An electron and a repulsive charge in a disc with a magnetic field and a flux line: hypervirial bounds

In effective atomic units, H = ½(−i∇ + A)² + 1/r acts in the 2D continuum region r < 3, with ψ = 0 at r = 3. The vector potential A_φ = 0.125r + (1/3)/r describes a uniform field B = 0.25 and a line of 1/3 flux quanta at the centre. States go as e^(imφ). The wave function is regular at r = 0. Use moments of the density to locate E, the lowest level with m = −2, and its force on the wall at r = R = 3, meaning −∂E/∂R at fixed potential. Levels are counted within that sector.

Bounds, including intermediate ones, are rounded outwards (lower ones down, upper ones up), and the e at which the search starts is rounded down. Gaps come from the printed numbers.

Here ½(m/r + A_φ)² = (25/18)/r² − 5/24 + 0.0078125r², so the kinetic energy has angular momentum 5/3. With r = 3x and e = 18E, u = √r × (radial function) obeys −u″ + Qu = eu, where Q = (91/36)/x² + 6/x − 15/4 + (81/64)x². Let ∫u² dx = 1 and w = u′(1)². For g(0) = 0, the commutator with g∂ + ∂g gives ⟨Dg⟩ = g(1)w, where Dg = ½g‴ + 2(e − Q)g′ − Q′g. So
  g = x: w = 2e − 6⟨1/x⟩ + 15/2 − (81/16)⟨x²⟩
  g = x²: w = 4e⟨x⟩ − (91/18)⟨1/x⟩ − 18 + 15⟨x⟩ − (243/32)⟨x³⟩
  g = x³: w = 6e⟨x²⟩ − 64/9 − 30⟨x⟩ + (45/2)⟨x²⟩ − (81/8)⟨x⁴⟩
  g = x⁴: w = 8e⟨x³⟩ − (19/6)⟨x⟩ − 42⟨x²⟩ + 30⟨x³⟩ − (405/32)⟨x⁵⟩
  g = x⁵: w = 10e⟨x⁴⟩ + (88/9)⟨x²⟩ − 54⟨x³⟩ + (75/2)⟨x⁴⟩ − (243/16)⟨x⁶⟩
  g = x⁶: w = 12e⟨x⁵⟩ + (625/18)⟨x³⟩ − 66⟨x⁴⟩ + 45⟨x⁵⟩ − (567/32)⟨x⁷⟩
  g = x⁷: w = 14e⟨x⁶⟩ + (224/3)⟨x⁴⟩ − 78⟨x⁵⟩ + (105/2)⟨x⁶⟩ − (81/4)⟨x⁸⟩
  g = x⁸: w = 16e⟨x⁷⟩ + (2387/18)⟨x⁵⟩ − 90⟨x⁶⟩ + 60⟨x⁷⟩ − (729/32)⟨x⁹⟩
If Dg > 0 inside and g(1) ≤ 0, the two sides have opposite signs, so no level has that e. Dg is linear in e, so checking two energies excludes all between. The windows below are placed knowing the levels, from local-energy bounds.

Since 1/r − 5/24 + 0.0078125r² ≥ 25/128, and the lowest level without it is at least 1.232, E ≥ 1.427. The search therefore starts at e = 25.

g = 3x − 28x² + 121x³ − 273x⁴ + 321x⁵ − 186x⁶ + 42x⁷ has g(1) = 0 and
  x·Dg = e(6x − 112x² + 726x³ − 2184x⁴ + 3210x⁵ − 2232x⁶ + 588x⁷) + 1112/9 − (6011/18)x − (6371/2)x² + (830975/48)x³ − (762473/24)x⁴ + (209795/8)x⁵ − (262107/32)x⁶ − (42723/16)x⁷ + (52731/16)x⁸ − (1701/2)x⁹.
At e = 25 that is 1112/9 − (3311/18)x − (11971/2)x² + (1702175/48)x³ − (2072873/24)x⁴ + (851795/8)x⁵ − (2047707/32)x⁶ + (192477/16)x⁷ + (52731/16)x⁸ − (1701/2)x⁹, which stays above 0.23 on 0 < x < 1, coming closest near x = 0.36.
At e = 26 that is 1112/9 − (3203/18)x − (12195/2)x² + (1737023/48)x³ − (2125289/24)x⁴ + (877475/8)x⁵ − (2119131/32)x⁶ + (201885/16)x⁷ + (52731/16)x⁸ − (1701/2)x⁹, which stays above 0.065 on 0 < x < 1, coming closest near x = 0.37.
This excludes 25 ≤ e ≤ 26.

g = 3x − 4x² − 64x³ + 471x⁴ − 1334x⁵ + 1781x⁶ − 1126x⁷ + 273x⁸ has g(1) = 0 and
  x·Dg = e(6x − 16x² − 384x³ + 3768x⁴ − 13340x⁵ + 21372x⁶ − 15764x⁷ + 4368x⁸) + 20/9 + (9893/18)x + (737/2)x² − (4936427/144)x³ + (10658639/72)x⁴ − (752993/3)x⁵ + (19028615/96)x⁶ − (507399/8)x⁷ − (485667/32)x⁸ + (45603/2)x⁹ − (199017/32)x¹⁰.
At e = 26 that is 20/9 + (12701/18)x − (95/2)x² − (6374123/144)x³ + (17712335/72)x⁴ − (1793513/3)x⁵ + (72373127/96)x⁶ − (3786311/8)x⁷ + (3148509/32)x⁸ + (45603/2)x⁹ − (199017/32)x¹⁰, which stays above 1.6 on 0 < x < 1, coming closest near x = 0.38.
At e = 28 that is 20/9 + (12917/18)x − (159/2)x² − (6484715/144)x³ + (18254927/72)x⁴ − (1873553/3)x⁵ + (76476551/96)x⁶ − (4038535/8)x⁷ + (3428061/32)x⁸ + (45603/2)x⁹ − (199017/32)x¹⁰, which stays above 0.15 on 0 < x < 1, coming closest near x = 0.66.
This excludes 26 ≤ e ≤ 28.

g = 4x − 69x² + 524x³ − 2202x⁴ + 4961x⁵ − 5926x⁶ + 3544x⁷ − 836x⁸ has g(1) = 0 and
  x·Dg = e(8x − 276x² + 3144x³ − 17616x⁴ + 49610x⁵ − 71112x⁶ + 49616x⁷ − 13376x⁸) + 1949/6 − (22088/9)x − 9782x² + (5499407/36)x³ − (155287849/288)x⁴ + (2509400/3)x⁵ − (90157799/144)x⁶ + (2975277/16)x⁷ + (877461/16)x⁸ − 71766x⁹ + (152361/8)x¹⁰.
At e = 36 that is 1949/6 − (19496/9)x − 19718x² + (9574031/36)x³ − (337930537/288)x⁴ + (7867280/3)x⁵ − (458802407/144)x⁶ + (31554093/16)x⁷ − (6827115/16)x⁸ − 71766x⁹ + (152361/8)x¹⁰, which stays above 2 on 0 < x < 1, coming closest near x = 0.58.
At e = 51 that is 1949/6 − (18416/9)x − 23858x² + (11271791/36)x³ − (414031657/288)x⁴ + (10099730/3)x⁵ − (612404327/144)x⁶ + (43461933/16)x⁷ − (10037355/16)x⁸ − 71766x⁹ + (152361/8)x¹⁰, which stays above 0.086 on 0 < x < 1, coming closest near x = 1.
This excludes 36 ≤ e ≤ 51.

Local-energy bounds show that the lowest level is the only one between e = 28 and 36, with the next Δ ≈ 44.0 higher. For each degree of g, linear programs extend chains of excluded windows inwards from those two values until the steps become small, each aimed part of the way to the known level and checked exactly. On what is left, any g with g(1) = 1 puts w between the extremes of Dg.
degree | new windows | e ≥ | e ≤ | gap/Δ | w ≥ | w ≤ | seconds
4 | 0 | 28.0 | 36.0 | 0.18 | 49 | 67 | 0.06
6 | 0 | 28.0 | 36.0 | 0.18 | 51 | 67 | 0.09
8 | 8 | 28.6 | 30.4 | 0.041 | 52.5 | 55.7 | 0.2
10 | 11 | 29.43 | 29.59 | 0.0036 | 53.96 | 54.24 | 0.4
12 | 14 | 29.483 | 29.495 | 2.7e-4 | 54.060 | 54.083 | 0.5
14 | 17 | 29.49054 | 29.49101 | 1.1e-5 | 54.07371 | 54.07448 | 0.9
The best of these give 1.638363 ≤ E ≤ 1.638390, and the force w/(2R³) = w/54 lies between 1.001365 and 1.001380.

The eigenfunction has e ≈ 29.49, ⟨1/x⟩ ≈ 1.721, ⟨x⟩ ≈ 0.6237 and ⟨x²⟩ ≈ 0.4108 (uncertified), so the first relation reads w ≈ 58.98 − 10.33 + 7.50 − 2.08 ≈ 54.1.